The magnetization curve of the spin-(1, 2, ½) Heisenberg bond-alternating diamond chain

Each cell n ∈ ℤ has spins aₙ, bₙ and cₙ of lengths 1, 2 and ½ (ħ = 1), and

H = H₀ − h Sᶻ_total, with H₀ = Σₙ [−aₙ·bₙ − aₙ·cₙ + 1.5 (bₙ·aₙ₊₁ + cₙ·aₙ₊₁) + bₙ·cₙ].

Bound M, the ground state's Sᶻ per cell, for h ≥ 0.

Bounds on energies, M and h are rounded outwards (lower ones down, upper ones up). Widths come from the printed bounds.

Let e(h) be the ground-state energy per cell. At h = 1.2, the translates of

K = −a₁·b₁ − a₁·c₁ + 1.5 b₁·a₂ + 1.5 c₁·a₂ + b₁·c₁ + 0.75 aᶻ₁ − 1.95 aᶻ₂ − 1.2 bᶻ₁ − 1.2 cᶻ₁

add up to H. The lowest sectors of K begin at −7.137 for total Sᶻ = −½ (17 states), −7.156 for ½ (17), −7.277 for 3/2 (14) and −7.241 for 5/2 (9). So e(1.2) ≥ −7.277.

Below, L ≤ e comes in the same way from clusters of up to eight spins, with optimized weights. These are separate certificates, which are not printed, and L(1.2) = −6.965 improves on the bound from K. A matrix-product state with ⟨H₀⟩ ≤ ε and magnetization m (both rounded safely) gives e ≤ U = ε − hm, rounded up. Reversing all spins shows that M ≥ 0 for h > 0. A ground state at h is a trial state at h′, so (h′ − h)M ≤ U(h) − L(h′), and the best h′ on each side gives the last column. A cluster certificate proves M = 3.5 for h > 4.846.

h | ε | m | U | L | proved M
0 | −6.2328 | 0 | −6.2328 | −6.363 | within ±0.58
0.4 | −6.1686 | 0.5 | −6.3686 | −6.489 | 0.01 to 0.75
0.8 | −6.1686 | 0.5 | −6.5686 | −6.696 | 0.25 to 1.00
1.2 | −5.6156 | 1.0118 | −6.8297 | −6.965 | 0.42 to 1.46
1.6 | −5.2127 | 1.3007 | −7.2938 | −7.419 | 0.82 to 1.70
2 | −4.7679 | 1.5485 | −7.8649 | −7.99 | 1.12 to 1.92
2.4 | −4.2539 | 1.7822 | −8.5311 | −8.652 | 1.39 to 2.14
2.8 | −3.6478 | 2.0153 | −9.2906 | −9.399 | 1.62 to 2.36
3.2 | −2.9435 | 2.25 | −10.1435 | −10.242 | 1.86 to 2.59
3.6 | −2.1478 | 2.4841 | −11.0905 | −11.177 | 2.12 to 2.79
4 | −1.2179 | 2.7283 | −12.1311 | −12.209 | 2.38 to 2.98
4.4 | −0.0072 | 3.0162 | −13.2784 | −13.321 | 2.67 to 3.23
4.8 | 1.7094 | 3.388 | −14.553 | −14.568 | 3.08 to 3.493
5.2 | 2.25 | 3.5 | −15.95 | −15.95 | 3.5

The trial states stay at m ≈ 1/2 (1/7 of saturation) from h = 0.4 to 0.8, but with U − L up to 0.1274 there, M is held only loosely. The trial state at h = 0.4 has, averaged over n, ⟨aᶻₙ⟩ = 0.024, ⟨bᶻₙ⟩ = 0.167, ⟨cᶻₙ⟩ = 0.309, ⟨aₙ·bₙ⟩ = 1.627, ⟨aₙ·cₙ⟩ = 0.097, ⟨bₙ·aₙ₊₁⟩ = −2.678, ⟨cₙ·aₙ₊₁⟩ = −0.119 and ⟨bₙ·cₙ⟩ = −0.250.

At h = 0.8, the rows 0 and 1.2 give (−6.363 + 6.5686)/0.8 ≤ M ≤ (−6.5686 + 6.965)/0.4. That interval depends on the cluster (a run of sites in the order a₁, b₁, c₁, a₂, …) as follows. The row a₁…a₂ beats the −7.277 of K on the same cluster, because K has simple weights in place of the optimal ones.

best of up to three clusters of each length, by the sum of both L | L(0) | L(1.2) | M(0.8) | width, as a part of saturation | time
a₁…a₂ | −6.54 | −7.244 | 0.03 to 1.69 | 47% | 0.06 s
b₁…c₂ | −6.54 | −7.127 | 0.03 to 1.40 | 39% | 0.09 s
b₁…a₃ | −6.54 | −7.05 | 0.03 to 1.21 | 34% | 0.2 s
b₁…b₃ | −6.363 | −6.965 | 0.25 to 1.00 | 21% | 1 s

The rounded table can't prove an exactly flat plateau, but it limits how wide one can be. A state of magnetization M has ⟨H₀⟩ ≥ L + hM for every row of the first table. To be a ground state it must lie at or below every trial energy, which is possible only between the fields listed here for chosen values of M.

M | ⟨H₀⟩ ≥ | lowest h | highest h
1/2 | −6.289 | 0 | (−5.6156 + 6.289)/(1.0118 − 0.5) ≤ 1.32
3/2 | −4.99 | (−4.99 + 5.6156)/(1.5 − 1.0118) ≥ 1.28 | (−3.6478 + 4.99)/(2.0153 − 1.5) ≤ 2.61
5/2 | −2.177 | (−2.177 + 2.9435)/(2.5 − 2.25) ≥ 3.06 | (−1.2179 + 2.177)/(2.7283 − 2.5) ≤ 4.21